Extinction rate of two strains with mutation

Each site of an infinite chain is empty (0) or holds a particle (of strain A or B). Strings of adjacent sites change as follows:
A → 0 at rate 1
B → 0 at rate 2
A → B at rate 2
B → A at rate 1
A0 → AA and 0A → AA at rate 0.5 each
B0 → BB and 0B → BB at rate 0.5 each
AB → 00 and BA → 00 at rate 0.75 each
Bound the gap α above the empty state: the supremum of the rates at which the mean particle number decays exponentially from every finite start.

Bounds are rounded outwards (lower ones down, upper ones up). Percentages come from the printed bounds.

Let [w] count the occurrences of a pattern w, with * for any site, and let a prime denote the expected rate of change. Empty sites can be eliminated, as in [A0] = [A] − [AA] − [AB]. Then
[A]′ = −2[A] + [B] − [AA] − 1.25[AB] − 1.25[BA]
[B]′ = 2[A] − 2[B] − 1.25[AB] − 1.25[BA] − [BB]
[AA]′ = [A] − 7[AA] + 0.5[AB] + 0.5[BA] + [A*A] − [AAA] − 0.75[AAB] − [ABA] − 0.75[BAA]
[AB]′ = 2[AA] − 6.75[AB] + [BB] + [A*B] − [AAB] − 0.75[ABA] − [ABB] − 0.75[BAB]
[BA]′ = 2[AA] − 6.75[BA] + [BB] − 0.75[ABA] + [B*A] − [BAA] − 0.75[BAB] − [BBA]
[BB]′ = [B] + 1.5[AB] + 1.5[BA] − 7[BB] − 0.75[ABB] + [B*B] − [BAB] − 0.75[BBA] − [BBB]

Lower bounds. These equations need not close. It is enough to find a combination F, at least a multiple of the particle number, with F′ ≤ −γF in every finite configuration; then α ≥ γ.
- F = 10[A] + 7[B] has F′ = −6[A] − 4[B] − 10[AA] − 21.25[AB] − 21.25[BA] − 7[BB]. On the configurations A, B, AA, AB, BA, BB, −F′/F is 0.60, 0.57, 1.10, 1.84, 1.84, 1.07. In general −F′ − 0.57F = 0.3[A] + 0.01[B] + 10[AA] + 21.25[AB] + 21.25[BA] + 7[BB] ≥ 0, so α ≥ 0.57.
- F = 100[A] + 73[B] − 41[AA] − 35[AB] − 39[BA] − 24[BB] = 50[A] + 49[B] + 39[0A] + 24[0B] + 11[A0] + 9[AA] has F′ = −95[A] − 70[B] + 39[AA] − 36.5[AB] − 9.5[BA] + 21[BB] − 41[A*A] − 35[A*B] + 41[AAA] + 65.75[AAB] + 96.5[ABA] + 53[ABB] − 39[B*A] − 24[B*B] + 69.75[BAA] + 79.5[BAB] + 57[BBA] + 24[BBB]. On the configurations A, B, AA, AB, BA, BB, −F′/F is 0.95, 0.96, 0.95, 1.46, 1.30, 0.98. In general −F′ − 0.94F = 0.33[B] + [0A] + 1.15[AB] + 1.05[B0] + 2.61[BB] + 0.54[0AA] + 30.75[0AB] + 18[0BA] + 41[A0A] + 35[A0B] + 0.54[AAA] + 37.5[AB0] + 19.5[ABB] + 39[B0A] + 24[B0B] + 30.21[BA0] + 5.46[BAB] ≥ 0, so α ≥ 0.94.

Upper bounds. Ending the process once its particles span more than 2 sites only speeds the decay. The shapes A, B, AA, AB, BA, BB then have the generator G = [[−4,2,1,0,0,0], [1,−4,0,0,0,1], [2,0,−7,2,2,0], [2,1,1,−7.75,0,2], [2,1,1,0,−7.75,2], [0,4,0,1,1,−7]]. The vector f = (54, 40, 54, 47, 47, 46) has −Gf = (82, 60, 82, 70.25, 70.25, 68) ≤ 1.52f, so α ≤ 1.52. Widths 1, 2, 3, 5, 7 with f optimized give 2.59, 1.51, 1.20, 1.058, 1.0373 (the last in 2 s).

An F with F′ ≥ −γF likewise gives α ≤ γ. Linear programs over the patterns up to each length, verified in integers, give:
length | α ≥ | α ≤ | seconds
1 | 0.585 | 2.72 | 0.2
2 | 0.957 | 1.41 | 0.2
3 | 1.025 | 1.127 | 0.2
4 | 1.0329 | 1.064 | 0.8
5 | 1.0336 | 1.045 | 9.9

So 1.0336 ≤ α ≤ 1.0373, a width of 0.36% of the upper bound. Counts of single sites reach 56% of the upper bound.